Enclosing the natural occupation numbers of HAlSe

HAlSe is linear, in the order H–Al–Se along z. It has Al–H = 1.57 Å and Al–Se = 2.13 Å. Ĥ is the Coulomb Hamiltonian of 10 electrons (38 more are frozen) in 8 orbitals: 10σ² 11σ² 12σ² 5π⁴ of Hartree–Fock (RHF) in cc-pVDZ, and the span of their 3 most occupied MP2 natural virtuals. Its rounded integrals define a finite-basis problem, not the continuum one. Energies are in mEh, with totals counted from E(RHF) = −2642.340 Eh. The Fock levels are 10σ −840 (86% on Se), 11σ −559 (51% on H), 12σ −408 (64% on Se), 5π −328 (87% on Se), 6π 228 and 13σ 255 (51% on Al). Percentages are uncertified weights of orbitals on atoms and, below, of vectors in excitations i → a of the RHF determinant (only the largest are listed).

ψ is the lowest of 328 ¹A₁ states (in C₂v), and n₁ ≥ … ≥ n₈ are the eigenvalues of its spin-summed one-electron density matrix. Given sharp floors L under its energy and β under the next level, bound them from the energies E and occupations of trial states φ: the normalized Møller–Plesset wavefunctions through a given order. Bounds are rounded outwards. Widths are taken from the printed bounds; other table entries, intermediate steps and diagnostics use unrounded values.

As an exception, sums of occupations come from their rounded bounds. The margin (±) from Weyl's inequality is rounded up.

The second ¹A₁ level (96% 5π → 6π), rounded down, is β = 241. A verified Cholesky factorization of Ĥ − β plus a rank-one term proves that only ψ lies below it (this step needs the whole matrix, and is not timed below). A converged Temple bound gives L ≈ −54.484. By Eckart, the angle between φ and ψ has sin²θ ≤ (E − L)/(β − L). Half of any orbital's occupation is a probability, sin²α, and no measurement separates two states by more than their angle, so α moves by at most θ. By min–max this holds for each n_k.

Order 2 lies 0.66096 above L, so θ ≤ arcsin √(0.66096/295.484) ≈ 0.04732. Its n₆ = 0.0324 has α = 0.1277, so ψ's lies between 2 sin²(0.1277 − θ) and 2 sin²(0.1277 + θ), in [0.012, 0.061]. Its n₅ = 1.9671 has α = 1.4421, so ψ's lies between 2 sin²(1.4421 − θ) and 2 sin²(1.4421 + θ), in [1.938, 1.987]. Weyl's inequality with the trace distance gives only n₆ = 0.0324 ± 0.0946, which does not even prove it positive. The last column divides by the uncertified true n₆ = 0.0374.
φ | dimension | ms to find φ | E − L | θ ≤ | true θ (uncertified) | n₅ of φ | of ψ | n₆ of φ | of ψ | width/n₆
RHF | 1 | <0.1 | 54.5 | 0.444 | 0.23 | 2 | [1.631, 2] | 0 | [0, 0.369] | 9.9
order 1 | 44 | 0.2 | 4.75 | 0.128 | 0.068 | 1.9744 | [1.886, 2] | 0.0256 | [0, 0.114] | 3.0
order 2 | 251 | 0.3 | 0.661 | 0.0474 | 0.027 | 1.9671 | [1.938, 1.987] | 0.0324 | [0.012, 0.061] | 1.3
order 3 | 328 | 0.3 | 0.111 | 0.0194 | 0.012 | 1.9634 | [1.952, 1.974] | 0.0358 | [0.026, 0.047] | 0.56
order 4 | 328 | 0.4 | 0.0216 | 0.00855 | 0.0055 | 1.9626 | [1.9578, 1.9671] | 0.0366 | [0.0321, 0.0413] | 0.25
order 6 | 328 | 0.5 | 0.00113 | 0.00196 | 0.0013 | 1.9620 | [1.9608, 1.9631] | 0.0372 | [0.0361, 0.0384] | 0.061
order 8 | 328 | 0.6 | 6.65×10⁻⁵ | 0.000475 | 0.00032 | 1.9619 | [1.96160, 1.96213] | 0.0374 | [0.03710, 0.03762] | 0.014

With order 8's θ ≤ 0.000475:
occupation | φ's natural orbital | in φ | α | in ψ
n₁ | 87% 11σ | 1.99841 | 1.54262 | [1.99835, 1.99847]
n₂ | 96% 10σ | 1.99767 | 1.53663 | [1.99760, 1.99774]
n₃, n₄ | 100% 5π | 1.96783 | 1.44363 | [1.96759, 1.96807]
n₅ | 91% 12σ | 1.96187 | 1.43227 | [1.96160, 1.96213]
n₆, n₇ | 100% 6π | 0.03736 | 0.13710 | [0.03710, 0.03762]
n₈ | 100% 13σ | 0.03168 | 0.12619 | [0.03144, 0.03192]

The weak occupations, from n₆ on, add up to [0.1056, 0.1072], while 10 less the others gives [0.1055, 0.1073]. Between 0.02 and 1.98, a common rule for choosing active orbitals, lie n₃ to n₈, and provably no others. Lowering L by 0.1 would widen n₆ to [0.028, 0.048], by 1 to [0.012, 0.076] and by 10 to [0, 0.197].

Varying Al–Se, with new orbitals, order 8 gives:
Al–Se | E − L | β − L | θ ≤ | n₅ of φ | of ψ | n₆ of φ | of ψ
2.13 Å | 6.65×10⁻⁵ | 295 | 0.000475 | 1.9619 (12σ) | [1.96160, 1.96213] | 0.0374 (6π) | [0.03710, 0.03762]
2.50 Å | 0.000369 | 248 | 0.00123 | 1.9385 (12σ) | [1.9376, 1.9394] | 0.0562 (13σ) | [0.0554, 0.0571]
2.90 Å | 0.00168 | 206 | 0.00287 | 1.9163 (12σ) | [1.9139, 1.9186] | 0.0833 (13σ) | [0.0810, 0.0857]
3.40 Å | 0.0385 | 114 | 0.0184 | 1.9279 (12σ) | [1.913, 1.941] | 0.0809 (13σ) | [0.067, 0.097]

So n₆ rises at each step up to 2.90 Å.